Weighted clusters for a compass-type model on the trillium lattice, K = (0.2, 1, 0.2)

Spins 1/2 with Pauli matrices σ = (X, Y, Z) sit on the infinite trillium lattice (a chiral cubic net with three triangles at each site). Its 3D cell has four sites (A1 to A4), and A3(1,0,0) is A3 shifted by (1,0,0) cells. Each cell's twelve bonds form three symmetry classes:
class 1, K₁ = 0.2: x-bonds A1–A3(1,0,0), A1–A4, A2–A3, A2–A4(−1,1,0) (making chains)
class 2, K₂ = 1: y-bonds A1–A4(0,0,−1), A2–A3(0,0,1); z-bonds A1–A3, A2–A4(0,1,0) (making chains)
class 3, K₃ = 0.2: x-bonds A1–A2, A1–A2(0,−1,0), A3–A4(−1,0,−1), A3–A4(−1,1,−1) (making chains)
H = Σ K σᵞᵢσᵞⱼ counts each bond once. Here γ is the bond's own axis. Bound the ground-state energy per site, e.

Bounds are rounded outwards (lower ones down, upper ones up). Unless stated otherwise, gaps and percentages come from the printed numbers.

Let k₁, k₂, k₃ be the means of ⟨σᵞσᵞ⟩ over each class. Then e = 0.2 k₁ + k₂ + 0.2 k₃. A symmetry that permutes the bonds' axes permutes X, Y and Z with them, by a rotation that includes time reversal if the permutation is odd. A site's half of its bonds splits by axis into anticommuting sums, with norms (0.4, 0.5, 0.5) at A1. Their squares add, so e ≥ −√(0.4² + 0.5² + 0.5²) ≥ −0.8125.

Any state bounds e from above. These repeat a unit along the given cell vectors, perhaps with commuting or disjoint gates on top, so that interval arithmetic can evaluate them on the infinite lattice.
optimized unit | repeated by | e ≤
four unentangled spins | (1,0,0) (0,1,0) (0,0,1) | −0.5 + 10⁻⁶
four spins with 12 commuting gates exp(−iθSᶻSᶻ), one a bond, in local axes | (1,0,0) (0,1,0) (0,0,1) | −0.6419
one 16-site cluster | (1,1,−1) (1,−1,1) (0,1,1) | −0.6335
one 16-site cluster joined by one 4-site gate | (1,0,1) (1,0,−1) (0,2,1) | −0.6501

For Anderson's cluster bound, spread one cell's total couplings, 0.8 for k₁, 4 for k₂ and 0.8 for k₃, over the matching terms in a cluster, to make an operator W. Averaged over its symmetry copies, ⟨W⟩ = 4e in the ground state, so e ≥ λ/4 for its lowest eigenvalue λ. The weights can be tuned, and other terms added with weights that cancel over equivalent places, since neither changes that average. These are five of 46 clusters tried with tuned weights, each the best trade-off of bound and simplicity in its size range, except V, picked as a weaker contrast:
I, A1 with four of its six neighbours: A1, A2(0,−1,0), A4, A3, A4(0,0,−1)
II, A1 with its six neighbours: A1, A2(0,−1,0), A4, A2, A3, A3(1,0,0), A4(0,0,−1)
III, a class-1 bond with seven of its nine neighbours: A1, A3(1,0,0), A4(0,0,−1), A2, A3, A2(1,0,0), A1(1,0,0), A4, A2(0,−1,0)
IV, a pentagon with six of its 15 neighbours: A1, A2, A3(0,0,1), A1(0,0,1), A4, A2(0,−1,0), A3(1,0,1), A4(−1,0,0), A4(0,1,0), A2(0,0,1), A3
V, a triangle with eight of its twelve neighbours: A1, A2, A3, A1(−1,0,0), A4(−1,0,−1), A1(0,1,0), A4(0,1,0), A2(0,−1,0), A4, A2(0,0,−1), A4(−1,1,−1)

The table has certified lower bounds on e, with the number of free weights in brackets. The gap is from a row's best bound to the best trial state's energy, relative to that energy's magnitude, 0.6501.
cluster | sites | bonds by class | equal weights | tuned weights | added pair terms | added four-site terms | gap | seconds
I | 5 | 1+3+1 | −0.8987 | −0.8125 (2) | −0.7911 (6) | none free | 22% | <0.1
II | 7 | 3+3+3 | −0.9250 | −0.8000 (6) | −0.7756 (18) | not run | 19% | 0.2
III | 9 | 4+4+4 | −0.9404 | −0.7922 (9) | −0.7660 (51) | not run | 18% | 3
IV | 11 | 5+6+6 | −0.8461 | −0.7838 (14)* | −0.7514 (99) | not run | 16% | 35
V | 11 | 5+5+5 | −0.9632 | −0.7922 (12) | −0.7642 (78) | not run | 18% | 20
A * marks a search that stopped early. On IV, tuned weights close 32% of the gap from −0.8461 and added pair terms 17%.

Number the sites of IV from 1 to 11. Each row's terms share its weight evenly.
for | terms | equal weight | mean in a ground state of that W | tuned weight
k₁ | 1–5 | 0.16 | −0.240 | 0.45
k₁ | 2–11 | 0.16 | −0.234 | 0.09
k₁ | 3–10 | 0.16 | −0.610 | 0.24
k₁ | 4–7 | 0.16 | −0.611 | 0.05
k₁ | 6–8 | 0.16 | −0.552 | −0.03
k₂ | 1–11 | 2/3 | −0.933 | 0.16
k₂ | 2–3 | 2/3 | −0.492 | 0.74
k₂ | 2–9 | 2/3 | −0.800 | 0.14
k₂ | 3–4 | 2/3 | −0.566 | 0.94
k₂ | 4–5 | 2/3 | −0.494 | 1.2
k₂ | 5–6 | 2/3 | −0.744 | 0.82
k₃ | 1–2 | 2/15 | −0.234 | 0.08
k₃ | 1–6 | 2/15 | −0.280 | 0.04
k₃ | 3–8 | 2/15 | −0.610 | 0.24
k₃ | 4–10 | 2/15 | −0.611 | 0.05
k₃ | 5–7 | 2/15 | −0.397 | 0.39
k₃ | 7–9 | 2/15 | −0.404 | 0
Equal weights let k₂ be −0.933 on 1–11 but −0.492 on the equivalent 2–3. Tuning gives these two terms the weights 0.16 and 0.74, and both means become −0.582 in a mixture of the tuned W's lowest states. With these rounded weights, interval Cholesky factorization proves W ≥ −3.1351, so e ≥ −0.7838.

That optimum still tells apart operators that the lattice makes equivalent. Added terms equalize the sets (a), (b) and (c) in turn, each the best of up to four tried, using twelve of the 85 further free weights.
set | added terms | mean just before its turn | weight
(a) | X₁X₁₁ | 1.000 | 0.265
(a) | X₂X₃ | 0.420 | −0.168
(a) | X₂X₉ | 0.621 | −0.015
(a) | X₃X₄ | 0.652 | −0.04
(a) | X₄X₅ | 0.418 | −0.089
(a) | X₅X₆ | 0.651 | 0.047
(b) | Y₁Y₁₁ | 0.201 | −0.165
(b) | Z₂Z₃ | 0.572 | 0.1
(b) | Y₂Y₉ | 0.477 | 0.011
(b) | Y₃Y₄ | 0.572 | 0.034
(b) | Z₄Z₅ | 0.568 | 0.043
(b) | Y₅Y₆ | 0.509 | −0.023
(c) | X₁X₇ | 0.596 | −0.047
(c) | X₁X₈ | 0.568 | −0.028
(c) | X₇X₁₀ | 0.974 | 0.075
The 17 earlier weights are now 0.135, 0.467, 0.042, 0.178, −0.022, 0.198, 1.153, 0.746, 1.01, 0.702, 0.191, 0.416, 0.075, 0.066, 0.227, 0.001, 0.015. With this rounding, W ≥ −3.0421, so e ≥ −0.7606, a gain of 0.0232. With unrounded weights, the three steps bring 46%, 36% and 18% of the gain. The table's −0.7514 comes from a separate certificate, with all 99 free weights tuned to seven decimals.

The best lower bound is the table's entry for IV with added pair terms, whose certificate isn't printed. So −0.7514 ≤ e ≤ −0.6501, which is 0.1501 to 0.2514 below the unentangled state's −0.5. Diagonalizing 16 sites with periods (1,1,0) (1,−1,0) (0,0,2) gives an uncertified −0.6921.
uncertified mean | optimum of cluster IV | best trial state | difference × coefficient in e
k₁ | −0.3842 | −0.1860 | 0.0396
k₂ | −0.5976 | −0.5847 | 0.0129
k₃ | −0.3847 | −0.1408 | 0.0488
The last column adds up to 0.1013, which is cluster IV's gap.

Retuning cluster IV, without added terms, at other values of K₃ gives these bounds, beside its uncertified means:
K₃ | e ≥ | k₁ | k₂ | k₃
−0.4 | −0.8982 | −0.62 | −0.52 | 0.64
−0.2 | −0.7838 | −0.50 | −0.58 | 0.50
0 | −0.7029 | −0.34 | −0.64 | 0.002
0.4 | −0.8982 | −0.62 | −0.52 | −0.64
0.6 | −1.0369 | −0.70 | −0.45 | −0.74
1 | −1.3610 | −0.82 | −0.34 | −0.86
Used as a trial state at another K₃, the original ground state has energy e + (k₃)(K₃ − 0.2), which can't be below that row's bound. Since e ≤ −0.6501, K₃ = 1 gives k₃ ≥ (−1.3610 + 0.6501)/0.8 ≥ −0.889 and K₃ = 0 gives k₃ ≤ (−0.7029 + 0.6501)/(−0.2) ≤ 0.264.